A Delsarte–Yudin test of an eigenspace embedding of the point graph of a generalized quadrangle of order (4, 16) as a ground state of 1/r⁶ on S⁵¹

N = 325 classical particles lie on the unit sphere in ℝ⁵², and r is the chord between two. The energy E sums 1/r⁶ over all 52650 pairs, and E₀ is its minimum. The candidate is the vertices of the point graph of a generalized quadrangle of order (4, 16), which is distance-regular with intersection array {68, 64; 1, 17}, projected on the eigenspace −17 of its adjacency matrix and normalized.

Bounds are rounded outwards (lower ones down, upper ones up).

A vertex has 68, 256 others at graph distances 1, 2. The eigenvalue equation for the inner products t_i at distance i reads 68t₁ = −17, 1 + 3t₁ + 64t₂ = −17t₁, so they are −1/4, 1/16. Their squares sum to 25/4 over all vertices, which confirms the dimension 325/(25/4) = 52.

With t = x·y = 1 − r²/2, a pair has f(t) = 1/(2 − 2t)³. The zonal polynomials of S⁵¹ are P₁ = t, P₂ = (52t² − 1)/51, P₃ = (18t³ − t)/17, P₄ = (1008t⁴ − 108t² + 1)/901, … Decimals are calculated from unrounded values, and then rounded.
t | partners n | f | P₂ | P₃ | P₄
−1/4 | 68 | 8/125 | 3/68 | −1/544 | −29/14416
1/16 | 256 | 512/3375 | −1/64 | −7/2048 | 143/217088
So E/N = ½ Σ n f = 14576/675. The candidate's structure factors S_k = 1 + Σ n P_k are S₁ = 0, S₂ = 0, S₃ = 0, S₄ = 875/848, so it's a 3-design. Any configuration's S_k are sums of squares, and for h = Σ c_k P_k,
2E/N = 325c₀ − h(1) + Σ n (f − h) + Σ_(k≥1) c_k S_k.
A bound needs h ≤ f and c₁, c₂, … ≥ 0.

Equality needs h to touch f at each of the candidate's values of t, tangentially. That takes degree 3, which the design's strength covers. The divided differences of f at −1/4, −1/4, 1/16, 1/16 are
order 0: 8/125, 8/125, 512/3375, 512/3375
order 1: 96/625, 4736/16875, 8192/16875
order 2: 34304/84375, 2048/3125
order 3: 335872/421875
Newton's products expand as
t + 1/4 = 1/4 + P₁
(t + 1/4)² = 17/208 + (1/2) P₁ + (51/52) P₂
(t + 1/4)²(t − 1/16) = 15/3328 + (25/288) P₁ + (357/832) P₂ + (17/18) P₃
So h = 0.13921732 + (323488/759375) P₁ + 0.74036075 P₂ + 0.75191098 P₃. The slack f − h = (512/421875)(t + 1/4)²(t − 1/16)²(1011 − 1592t + 656t²)/(1 − t)³ is nonnegative on [−1, 1).

Hence E₀/N ≥ (325c₀ − h(1))/2 ≈ (325 × 0.13921732 − 6944/3375)/2. Both slack sums vanish exactly on the candidate, so it is a ground state, and 21.59407 ≤ E₀/N ≤ 21.59408. Newton's products have no negative coefficient on P₁, P₂, …, so the proof works for every f with nonnegative derivatives: the candidate is universally optimal in Cohn and Kumar's sense.

Lower degrees give 20.0 (degree 1, contacts at −0.003) and 20.77 (degree 2, contacts at −1, 0.013).